Three qubits on a triangle with antisymmetric exchange, and two modes with longitudinal and anisotropic coupling

With Pauli matrices X, Y, Z and untruncated oscillators a and b, in units of a's quantum,
H = 0.5(Z₁ + Z₂ + Z₃) + 0.25(X₁Z₂ − Z₁X₂ − X₁Z₃ + Z₁X₃ + X₂Z₃ − Z₂X₃) + a†a + 0.5b†b + 0.5(Z₁ − Z₂ + Z₃)(a + a†) + [(0.4(X₁ − X₃) − 0.2i(Y₁ − Y₃))b† + h.c.].
Bound the ground energy E from below, by sums of squares and by constraints on the ground state's moments.

Bounds are rounded outwards (lower ones down, upper ones up). Gaps and percentages come from the printed numbers, unless stated otherwise.

H is real. A Ritz state with up to 16 quanta gives E ≤ −3.06596320, which is S ≈ 1.57 below the uncoupled level at −1.500. Dropping the squares A†A with A = 0.5(Z₁ − Z₂ + Z₃) + a and 0.5A†A with A = 0.8(X₁ − X₃) − 0.4i(Y₁ − Y₃) + b leaves −1.55 + 0.18(Z₁ + Z₃) + 0.5Z₂ + 0.25(X₁Z₂ − Z₁X₂ − X₁Z₃ + Z₁X₃ + X₂Z₃ − Z₂X₃) + 0.5(Z₁Z₂ − Z₁Z₃ + Z₂Z₃) + 0.64X₁X₃ + 0.16Y₁Y₃, so E ≥ −3.7054, a gap of 0.41 S.

Any other squares A†A may be dropped too, if what remains acts on the qubits alone. Letting A combine a, a†, b, b† and qubit operators of the same symmetry gives −3.1065, closing 94% of that gap. Further terms in A, the best pair first, with the runners-up in brackets:
Z₁b and Z₁b†: −3.0790, 98% closed (in their place, the pair with Z₃b would reach about −3.0790 and that with Z₂b −3.0793).
Z₁Z₃a and Z₁Z₃a†: −3.0722, 99% closed (in their place, the pair with Z₁Z₂Z₃a would reach about −3.0723 and that with Z₃a −3.0726).
iY₁b and iY₁b†: −3.0687, 99.6% closed (in their place, the pair with Z₁X₃b would reach about −3.0687 and that with iY₃b −3.0697).
Z₁Z₂a and Z₁Z₂a†: −3.06654, 99.9% closed (in their place, the pair with iZ₁Z₂Y₃b would reach about −3.06673 and that with Z₁X₃b −3.06682).

Allowing every A that is linear in the oscillators is the same as minimizing ⟨H⟩ over moments of degree 2 with all ⟨A†A⟩ ≥ 0, and gives −3.065976. An eigenstate also has ⟨[H, O]⟩ = 0, which that optimum violates. Of the most violated cases, these four gain most, with shares from unrounded bounds:
[H, Y₁Z₂Y₃b] = −0.2i(Y₁Z₂ − Z₂Y₃) − 0.4i(Y₁Z₂Z₃ − Z₁Z₂Y₃) − 0.5i(Y₁Z₃b − Z₁Y₃b) − i(X₁Z₂Y₃b + Y₁Z₂X₃b) − 0.5Y₁Z₂Y₃b − i(X₁Z₂Y₃ab + X₁Z₂Y₃a†b + Y₁Z₂X₃ab + Y₁Z₂X₃a†b) − 0.8i(Y₁Z₂Z₃b² + Y₁Z₂Z₃b†b − Z₁Z₂Y₃b² − Z₁Z₂Y₃b†b) has the mean 7.6e-4. Imposed alone, it closes under 1% of what is left.
[H, Y₁Y₃b] = −0.2i(Y₁ − Y₃) − 0.4i(Y₁Z₃ − Z₁Y₃) − i(X₁Y₃b + Y₁X₃b) − 0.5Y₁Y₃b + 0.5i(X₁X₂Y₃b − Y₁X₂X₃b − Y₁Z₂Z₃b + Z₁Z₂Y₃b) − i(X₁Y₃ab + X₁Y₃a†b + Y₁X₃ab + Y₁X₃a†b) − 0.8i(Y₁Z₃b² + Y₁Z₃b†b − Z₁Y₃b² − Z₁Y₃b†b) has the mean 7.5e-4. Imposed alone, it closes under 1% of what is left.
[H, X₁Z₂X₃a] = 0.5X₁X₃ + 0.5i(X₁Z₂Y₃ + Y₁Z₂X₃) + 0.5i(Y₁Z₂a − Z₂Y₃a) − X₁Z₂X₃a + i(X₁Z₂Y₃a + Y₁Z₂X₃a) + i(X₁Z₂Y₃a² + X₁Z₂Y₃a†a + Y₁Z₂X₃a² + Y₁Z₂X₃a†a) − 0.4(X₁Z₂Z₃ab − X₁Z₂Z₃b†a − Z₁Z₂X₃ab + Z₁Z₂X₃b†a) has the mean −7.3e-4. Imposed alone, it closes under 1% of what is left.
[H, Y₁Y₃a] = −0.5i(X₁Y₃ + Y₁X₃) + 0.5Y₁Z₂Y₃ − i(X₁Y₃a + Y₁X₃a) − Y₁Y₃a + 0.5i(X₁X₂Y₃a − Y₁X₂X₃a − Y₁Z₂Z₃a + Z₁Z₂Y₃a) − i(X₁Y₃a² + X₁Y₃a†a + Y₁X₃a² + Y₁X₃a†a) − 0.8i(Y₁Z₃ab + Y₁Z₃b†a − Z₁Y₃ab − Z₁Y₃b†a) has the mean 7.4e-4. Imposed alone, it closes under 1% of what is left.
A ground state has ⟨O†[H, O]⟩ ≥ 0 as well, since O cannot lower its energy. The cases that limit the fourth moments are
O = a²: ⟨Z₁a†²a − Z₂a†²a + Z₃a†²a + 2a†²a²⟩ ≤ 0.
O = ab: ⟨0.4(X₁a†b†a − X₃a†b†a) − 0.2i(Y₁a†b†a − Y₃a†b†a) + 0.5(Z₁a†b†b − Z₂a†b†b + Z₃a†b†b) + 1.5a†b†ab⟩ ≤ 0.
O = b²: ⟨0.8(X₁b†²b − X₃b†²b) − 0.4i(Y₁b†²b − Y₃b†²b) + b†²b²⟩ ≤ 0.

In the table O runs over the products whose commutator fits the degree, and ⟨Oᵢ†[H, Oⱼ]⟩ is a positive matrix. A row keeps the bound from a subset of its constraints if that came out higher.
constraints | moments | lower bound | gap/S | time
degree 2: squares | 491 | −3.065976 | 8.2e-6 | 0.3 s
and [H, O] | 491 | −3.0659687 | 3.5e-6 | 0.4 s
and O†[H, O] | 491 | −3.0659685 | 3.4e-6 | 1 s
degree 4: squares alone | 2263 | −3.065976 | 8.2e-6 | 20 s
and O†[H, O] for O = a², ab, b² | 2263 | −3.0659650 | 1.1e-6 | 20 s
and [H, O] | 2263 | −3.06596378 | 3.7e-7 | 20 s
and O†[H, O] | 2263 | −3.06596378* | 3.7e-7 | 200 s
*Proved, but the solver was too inaccurate to tell whether these constraints give more.
Squares of degree 4 alone gain nothing, as their quartic terms cannot cancel. The solver's residuals are bounded with the ground state's ‖aᵏψ‖ ≤ 1.5ᵏ and ‖bᵏψ‖ ≤ 2.4ᵏ, which follow from taking those powers for O.

With ⟨H⟩ held below the Ritz bound, the sixth row encloses these moments of the equal mixture of ground states:
moment | first row's optimum (uncertified) | proved
⟨Z₁⟩ | −0.855 | [−0.8551, −0.8549]
⟨Z₂⟩ | 0.997 | [0.9968, 0.9969]
⟨Z₃⟩ | −0.855 | [−0.8551, −0.8549]
⟨X₁Z₂⟩ | −0.497 | [−0.4970, −0.4969]
⟨Z₁X₂⟩ | 0.028 | [0.0276, 0.0277]
⟨X₁Z₃⟩ | 0.440 | [0.4401, 0.4402]
⟨Z₁X₃⟩ | −0.440 | [−0.4402, −0.4401]
⟨X₂Z₃⟩ | −0.028 | [−0.0277, −0.0276]
⟨Z₂X₃⟩ | 0.497 | [0.4969, 0.4970]